Ising model on the garnet lattice, with J₁, J₂, J₃, J₄′ and J₅

The infinite garnet lattice has sites (0,2,−3), (−1,0,−2), (3,0,−2), (0,−2,−1), (2,−3,0), (−2,−1,0), (2,1,0), (−2,3,0), (0,2,1), (−3,0,2), (1,0,2), (0,−2,3), repeated with periods (4,4,4), (4,−4,4) and (−4,4,4), with metric R² = x² + y² + z². Each site has a spin σ = ±1, and H = Σ J σᵢσⱼ, counting each pair once, with couplings labelled by symmetry class.

class | R² | example | pairs per site
1 | 6 | (2,1,0) to (0,2,1) | 2
2 | 14 | (−2,−1,0) to (0,2,1) | 4
3 | 16 | (2,−3,0) to (2,1,0) | 1
4′ | 20 | (2,1,0) to (−2,3,0), ends share 1 class-1 neighbour | 2
5 | 22 | (−2,3,0) to (1,0,2) | 2

Bound the ground-state energy per site, E₀, for (J₁, J₂, J₃, J₄′, J₅) = (6, −1, −3, −1, −2), (20, 4, 3, 6, 3), (6, 1, 2, −2, −2) and (−6, −1, 1, 1, 1).

With spatial averages C = ⟨σᵢσⱼ⟩, the energy per site is E = 2J₁C₁ + 4J₂C₂ + J₃C₃ + 2J₄′C₄′ + 2J₅C₅. An inequality that holds in every state of a small cluster can be averaged over all the cluster's symmetry images. That makes it a linear constraint on these moments in any configuration, periodic or not. Below, a, b, c, … are the values on a cluster's sites, in order, and brackets give the classes of their pairs. Each step adds a constraint that the last optimum violates, and minimizes E again. The steps were picked from a wider search, with the final certificate known.

For (6, −1, −3, −1, −2), E = 12C₁ − 4C₂ − 3C₃ − 2C₄′ − 4C₅. Term by term, E ≥ −25 at the moments (C₁, C₂, C₃, C₄′, C₅) = (−1, 1, 1, 1, 1).
On the equilateral triangle a (2,1,0), b (0,2,1), c (1,0,2) [all pairs in class 1], ⟨(a+b+c)²⟩ = 3 + 6C₁ ≥ 1, as the sum is odd, so L₁ = 1 + 3C₁ ≥ 0. It was −2 at the last optimum; now linear programming gives E ≥ −17 at (−1/3, 1, 1, 1, 1).
On the triangle a (2,−3,0), b (2,1,0), c (1,0,2) [bc in class 1; ac in 2; ab in 3], (b+c−a)² ≥ 1 gives L₂ = 1 + C₁ − C₂ − C₃ ≥ 0. It was −4/3; now E ≥ −13 at (−1/3, 1, −1/3, 1, 1).
On (2,1,0), (−2,3,0), (1,0,2) [ac in 1; ab in 4′; bc in 5], (a−b+c)² ≥ 1 gives L₃ = 1 + C₁ − C₄′ − C₅ ≥ 0. It was −4/3; now E ≥ −31/3 at (−1/3, 1, −1/3, −1/3, 1).
On (−2,−1,0), (0,2,1), (1,0,2) [bc in 1; ab, ac in 2], (b+c−a)² ≥ 1 gives L₄ = 1 + C₁ − 2C₂ ≥ 0. It was −4/3; now E ≥ −29/3 at (−1/3, 1/3, 1/3, −1/3, 1).
On a (3,0,−2), b (0,−2,−1), c (2,−3,0), d (2,1,0), e (1,0,2) [ad, bc, de in 1; ab, ac, bd, be, ce in 2; cd in 3; ae in 4′], ⟨(a−b−c+d+e)²⟩ = 5 + 6C₁ − 10C₂ − 2C₃ + 2C₄′ ≥ 1, so L₅ = 2 + 3C₁ − 5C₂ − C₃ + C₄′ ≥ 0. It was −4/3; now E ≥ −28/3 at (−1/3, 0, 2/3, −1/3, 1).
On (−2,−1,0), (−2,3,0), (1,0,2) [ac in 2; ab in 3; bc in 5], (a−b+c)² ≥ 1 gives L₆ = 1 + C₂ − C₃ − C₅ ≥ 0. It was −2/3; now E ≥ −77/9 at (−1/3, 1/9, 5/9, 1/9, 5/9).
The certificate is E + 77/9 = (17/9)L₁ + L₂ + (17/6)L₃ + (5/6)L₅ + (7/6)L₆, in which no term is negative. From above, a search of periodic cells suggests σ = +1 only where z ≡ 0 mod 3 (36-site cell). Per cell 48 of 72, 64 of 144, 8 of 36, 32 of 72 and 16 of 72 pairs are antiparallel, which matches the optimum, so E₀ = −77/9.
Relative to the ordering energy (a uniformly random configuration’s energy minus this one’s), 77/9, the gap went 192%, 99%, 52%, 21%, 13%, 9.1%, 0, and dropping one constraint reopens it to 44% (L₁), 5.2% (L₂), 44% (L₃), 13% (L₅) or 9.1% (L₆). For general couplings the multipliers are (6J₁ + 8J₂ + J₃ + 4J₄′ + 2J₅)/9 on L₁, 2J₅ − J₃ − 2J₄′ on L₂, (J₃ − 4J₂ − 8J₄′ − 4J₅)/6 on L₃, (J₃ + 4J₄′ − 4J₂ − 4J₅)/6 on L₅ and (4J₂ − J₃ + 8J₄′ − 8J₅)/6 on L₆. Varying J₄′ alone, the proof holds for −15/8 ≤ J₄′ ≤ −1/2.

For (20, 4, 3, 6, 3), E = 40C₁ + 16C₂ + 3C₃ + 12C₄′ + 6C₅. With L₁ to L₆, E ≥ −151/3 at (−1/3, −1, −1, −1, −1).
On (2,−3,0), (−2,−1,0), (1,0,2) [ac, bc in 2; ab in 4′], (a+b+c)² ≥ 1 gives L₇ = 1 + 2C₂ + C₄′ ≥ 0. It was −2; now E ≥ −103/3 at (−1/3, 0, −1, −1, −1).
On the sites of L₃, (a+b+c)² ≥ 1 gives L₈ = 1 + C₁ + C₄′ + C₅ ≥ 0. It was −4/3; now E ≥ −29 at (−1/3, −2/3, −1, 1/3, −1).
On the sites of L₆, (a+b+c)² ≥ 1 gives L₉ = 1 + C₂ + C₃ + C₅ ≥ 0. It was −5/3; now E ≥ −241/9 at (−1/3, −1/9, −1, −7/9, 1/9).
On (2,1,0), (−2,3,0), (0,2,1) [ac, bc in 1; ab in 4′], (a+b+c)² ≥ 1 gives L₁₀ = 1 + 2C₁ + C₄′ ≥ 0. It was −4/9; now E ≥ −77/3 at (−1/3, −1/3, −1/3, −1/3, −1/3).
On the sites of L₅, ⟨(a+b+c+d+e)²⟩ = 5 + 6C₁ + 10C₂ + 2C₃ + 2C₄′ ≥ 1, so L₁₁ = 2 + 3C₁ + 5C₂ + C₃ + C₄′ ≥ 0. It was −4/3; now E ≥ −65/3 at (−1/3, −1/3, 1, −1/3, −1/3).
On a (3,0,−2), b (4,2,−1), c (2,1,0), d (0,2,1), e (1,0,2) [ab, ac, bc, cd, ce, de in 1; ae, bd in 4′; ad, be in 5], ⟨(a+b+c+d+e)²⟩ = 5 + 12C₁ + 4C₄′ + 4C₅ ≥ 1, so L₁₂ = 1 + 3C₁ + C₄′ + C₅ ≥ 0. It was −2/3; now E ≥ −158/9 at (−1/3, −2/9, 4/9, −1/3, 1/3).
On a (3,0,−2), b (0,−2,−1), c (2,1,0), d (4,−2,1), e (1,0,2) [ac, ce in 1; ab, ad, bc, be, cd, de in 2; ae, bd in 4′], ⟨(a+b+c+d+e)²⟩ = 5 + 4C₁ + 12C₂ + 4C₄′ ≥ 1, so L₁₃ = 1 + C₁ + 3C₂ + C₄′ ≥ 0. It was −1/3; now E ≥ −157/9 at (−1/3, −1/9, −1/9, −1/3, 1/3).
The certificate is E + 157/9 = (22/9)L₁ + (8/3)L₁₀ + 3L₁₁ + 6L₁₂ + (1/3)L₁₃. Take σ = −1 only at (0,−2,−9), (2,5,−8), (0,2,−7), (−3,0,−6), (1,0,−6), (3,4,−6), (4,2,−5), (2,−1,−4), (6,1,−4), (−2,5,−4), (4,−2,−3), (0,2,−3), (−5,0,−2), (−1,0,−2), (−3,4,−2), (9,4,−2), (8,−2,−1), (4,2,−1), (−2,−1,0), (−6,1,0), (6,3,0), (2,5,0), (4,−2,1), (0,2,1), (1,0,2), (5,0,2), (−5,4,2), (7,4,2), (8,−2,3), (−4,2,3), (−6,−1,4), (6,1,4), (2,3,4), (−2,5,4), (4,−2,5), (8,2,5), (−1,0,6), (3,0,6), (−3,4,6), (1,4,6), (−4,2,7), (−2,−1,8), (2,1,8), (6,3,8), (4,−2,9), (−1,4,10), (0,−2,11), (2,3,12), with periods (0,8,0), (16,0,0), (8,0,16) (96-site cell). Per cell 128 of 192, 208 of 384, 56 of 96, 128 of 192 and 64 of 192 pairs are antiparallel, and the moments are (−1/3, −1/12, −1/6, −1/3, 1/3), so −157/9 ≤ E₀ ≤ −103/6. The gap, 3·(1/12) + (1/3)·(1/12) = 5/18, comes from L₁₁ = 1/12 and L₁₃ = 1/12. The search did not close it.
Relative to the ordering energy, 103/6, the gap went 193%, 100%, 69%, 56%, 50%, 26%, 2.3%, 1.6%, and dropping one constraint widens it to 8.7% (L₁), 12% (L₁₀), 17% (L₁₁), 25% (L₁₂) or 2.3% (L₁₃). The simpler choice of σ = −1 only at (3,0,−2), (1,4,−2), (0,−2,−1), (−2,−1,0), (−2,3,0), (0,2,1), (1,0,2), (3,4,2), (4,2,3), (−2,1,4), (−2,5,4), (4,−2,5), with periods (8,0,0), (0,8,0), (0,0,8) (24-site cell) has moments (−1/3, 0, −1/3, −1/3, 1/3), so the certificate's nonzero terms are L₁₁ = 1/3 and L₁₃ = 1/3, and it lies 3·(1/3) + (1/3)·(1/3) = 10/9 above the lower bound.

For (6, 1, 2, −2, −2), E = 12C₁ + 4C₂ + 2C₃ − 4C₄′ − 4C₅. With L₁ to L₁₃, E ≥ −82/9 at (−1/3, −1/9, −1, 5/9, 1/9).
On the sites of L₂, (a+b+c)² ≥ 1 gives L₁₄ = 1 + C₁ + C₂ + C₃ ≥ 0. It was −4/9; now E ≥ −26/3 at (−1/3, −1/3, −1/3, 1, −1/3).
On a (−2,−1,0), b (−2,3,0), c (0,2,1), d (−3,0,2), e (1,0,2) [ad, bc, ce in 1; ac, ae, bd, cd in 2; ab, de in 3; be in 5], ⟨(a+b+c+d+e)²⟩ = 5 + 6C₁ + 8C₂ + 4C₃ + 2C₅ ≥ 1, so L₁₅ = 2 + 3C₁ + 4C₂ + 2C₃ + C₅ ≥ 0. It was −4/3; now E ≥ −74/9 at (−1/3, −1/9, −5/9, 1/9, 5/9).
The certificate is E + 74/9 = (14/9)L₁ + (13/3)L₃ + (1/3)L₁₁ + L₁₄ + (1/3)L₁₅. Take σ = −1 only at (0,2,−7), (0,−2,−5), (2,−1,−4), (0,2,−3), (3,0,−2), (4,2,−1), (−2,−1,0), (2,5,0), (0,2,1), (1,0,2), (−1,4,2), (4,2,3), (2,−1,4), (−2,5,4), (−1,0,6), (1,4,6), (2,1,8), (1,0,10), with periods (8,0,0), (0,8,0), (4,4,12) (36-site cell). Per cell 48 of 72, 80 of 144, 28 of 36, 32 of 72 and 16 of 72 pairs are antiparallel, which matches the optimum, so E₀ = −74/9.
Relative to the ordering energy, 74/9, the gap went 11%, 5.4%, 0, and dropping one constraint reopens it to 9.5% (L₁), 70% (L₃), 2.2% (L₁₁), 3.6% (L₁₄) or 5.4% (L₁₅). For general couplings the multipliers are (6J₁ − 8J₂ − J₃ + 4J₄′ + 2J₅)/9 on L₁, (4J₂ − J₃ − 8J₄′ − 4J₅)/6 on L₃, (4J₂ − J₃ + 4J₄′ − 4J₅)/6 on L₁₁, (3J₃ + 4J₄′ − 4J₂ − 4J₅)/2 on L₁₄ and (4J₂ − J₃ − 8J₄′ + 8J₅)/6 on L₁₅. Varying J₃ alone, the proof holds for 4/3 ≤ J₃ ≤ 4. Above 4 the structure is beaten by σ = −1 only at (−1,0,−2), (2,1,0), (−2,3,0), (0,2,1), (5,0,2), (0,−2,3), with periods (4,4,4), (4,−4,4), (−4,4,4) (12-site cell), with moments (−1/3, 1/3, −1, 1, −1/3).

For (−6, −1, 1, 1, 1), E = −12C₁ − 4C₂ + C₃ + 2C₄′ + 2C₅. With L₁ to L₁₅, E ≥ −21 at (1, 1, −1, −1, −1).
On (3,0,−2), (2,1,0), (0,2,1) [ab, bc in 1; ac in 5], (a−b+c)² ≥ 1 gives L₁₆ = 1 − 2C₁ + C₅ ≥ 0. It was −2; now E ≥ −17 at (1, 1, −1, −1, 1).
On the sites of L₃, (a+b−c)² ≥ 1 gives L₁₇ = 1 − C₁ + C₄′ − C₅ ≥ 0. It was −2; now E ≥ −13 at (1, 1, −1, 1, 1).
On the sites of L₆, (a+b−c)² ≥ 1 gives L₁₈ = 1 − C₂ + C₃ − C₅ ≥ 0. It was −2; now E ≥ −11 at (1, 1, 1, 1, 1).
The certificate is E + 11 = 5L₁₆ + 2L₁₇ + L₁₈ + 3(1 − C₂). Take σ = +1 everywhere. Per cell 0 of 24, 0 of 48, 0 of 12, 0 of 24 and 0 of 24 pairs are antiparallel, which matches the optimum, so E₀ = −11.
Relative to the ordering energy, 11, the gap went 91%, 55%, 18%, 0, and dropping one constraint reopens it to 91% (L₁₆), 27% (L₁₇) or 18% (L₁₈). For general couplings the multipliers are J₃ + 2J₄′ + 2J₅ on L₁₆, 2J₄′ on L₁₇, J₃ on L₁₈, −2J₁ − 2J₃ − 6J₄′ − 4J₅ on (1 − C₁) and −4J₂ − J₃ on (1 − C₂). Varying J₅ alone, the proof holds for −3/2 ≤ J₅ ≤ 1.

The searches whose results were kept took 1 s.